Closed-walk bounds for the Γ-matrix Kitaev model on the hexaboride net, K = (1, 2)

Spins 3/2, each with five anticommuting Hermitian matrices Γ that square to 1, sit on the infinite hexaboride net (octahedra joined into a cubic array). Its 3D cell has six sites (A1 to A6), and A3(1,0,0) is A3 shifted by (1,0,0) cells. Each cell's 15 bonds form two symmetry classes:
class 1, K₁ = 1: A1–A2, A1–A4, A1–A5, A1–A6, A2–A3, A2–A4, A2–A6, A3–A4, A3–A5, A3–A6, A4–A5, A5–A6 (making octahedra)
class 2, K₂ = 2: A1–A3(1,0,0), A2–A5(0,−1,0), A4–A6(0,0,1) (making dimers)
A site uses a different Γ for each of its bonds in H = Σ K ΓᵢΓⱼ. Bound the ground-state energy per site, e, without assuming a flux sector.

Bounds are rounded outwards (lower ones down, upper ones up), and any percentage after “over” down. Gaps come from the printed bounds.

Kitaev's mapping turns H into free Majorana fermions with conserved bond signs uᵢⱼ = −uⱼᵢ = ±1. For the best signs, e = −⟨|ε|⟩/2, averaged over the eigenvalues ε of Mᵢⱼ = iKuᵢⱼ. Row sums show |ε| ≤ 6. The moments μₙ = ⟨εⁿ⟩ count closed walks, and odd loops cancel against their reverses. Let w₁, w₂, w₃, w₄ be the mean product of iu around these loops, from −1 (π flux) to 1:
w₁: A1–A2–A3–A4, twelve squares a cell
w₂: A1–A2–A3–A5, three squares a cell
w₃: A1–A4–A3–A2–A6–A5, twelve hexagons a cell
w₄: A1–A2–A4–A3–A5–A6, four hexagons a cell
With ΣK² = 8 at A1,
  μ₂ = 8
  μ₄ = 108 + 16w₁ + 4w₂
  μ₆ = 1728 + 648w₁ + 168w₂ + 24w₃ + 8w₄
  μ₈ = 30080 + 19008w₁ + 5072w₂ + 1280w₃ + 384w₄ + 368v
where −1 ≤ v ≤ 1 averages the 30 further loops a cell that 8 steps can trace.

Cauchy–Schwarz gives e ≥ −√μ₂/2 ≥ −1.4143. An even polynomial that touches t = |ε| from above at 3/2 and 4 uses more:
  20880 + 13465t² − 680t⁴ + 16t⁶ − 31944t = (2t − 3)²(t − 4)²(145 + 44t + 4t²) ≥ 0.
Averaging gives 31944⟨|ε|⟩ ≤ 82808 − 512w₁ − 32w₂ + 384w₃ + 128w₄, which is at most 83864, at w₁ = −1, w₂ = −1, w₃ = 1 and w₄ = 1. So e ≥ −953/726 > −1.3127.

For a trial sector, take u = 1 along each bond as listed, but −1 on A1–A5, A2–A4, A1(0,0,1)–A4(0,0,1), A1(0,0,1)–A6(0,0,1), A2(0,0,1)–A3(0,0,1) and A2(0,0,1)–A6(0,0,1), repeated by (1,0,0), (0,1,1) and (0,1,−1). Then w₁ = −1, w₂ = 1, w₃ = 1 and w₄ = 1, and this sector has μ₄ = 96 and μ₆ = 1280. Hölder's inequality gives e ≤ −√(μ₂³/μ₄)/2 ≤ −1.1547, and polynomials under |ε| of degree 8, 12 and 32 give −1.2413, −1.2739 and −1.2911. An uncertified band sum is −1.2913.

Any even polynomial above |ε| on [0, 6] bounds e from below once every loop is given its worst flux. A linear program picks one of each degree, and Sturm's theorem checks it. The last two columns describe the uncertified optimum, and like the gap they use the loop relations.
degree | loop types | e ≥ | with loop relations | relative gap to −1.2911 | touches at t | w₁, w₂, w₃, w₄
2 | 0 | −1.4143 | −1.4143 | 9.5% | 2.8 | –
4 | 2 | −1.3858 | −1.3757 | 6.6% | 2.6, 6.0 | −1, 1
6 | 4 | −1.3076 | −1.3073 | 1.3% | 1.6, 3.8 | −0.87, 1, 1, 0.87
8 | 8 | −1.3064 | −1.3035 | 0.96% | 1.5, 3.7, 6.0 | −1, 1, 1, 1
10 | 28 | −1.3064 | −1.2957 | 0.36% | 1.3, 3.3, 4.1 | −0.95, 1, 1, 0.95
12 | 121 | −1.3064 | −1.2938 | 0.21% | 1.2, 3.0, 3.9, 6.0 | −0.94, 0.94, 0.96, 0.97
Two loops of type 1 merge into one of type 2, whose sign is their product. That relation requires −2w₁ − w₂ ≤ 1. Without the relations, the optimum at degree 4 has w₁ = −1 and w₂ = −1, which makes the left side 3.

The best lower bound is the table's entry for degree 12 with loop relations, from a separate polynomial that isn't printed. So −1.2938 ≤ e ≤ −1.2911. At degree 12 with the loop relations, w₁ ≥ −0.59 would force e ≥ −1.2910, so over 79% of those squares have π flux; and w₂ ≤ 0.18 would force e ≥ −1.2910, so over 59% of those squares have zero flux; and w₃ ≤ 0.41 would force e ≥ −1.2909, so over 70% of those hexagons have zero flux. Only w₁, w₂ and w₃ were tested in this way.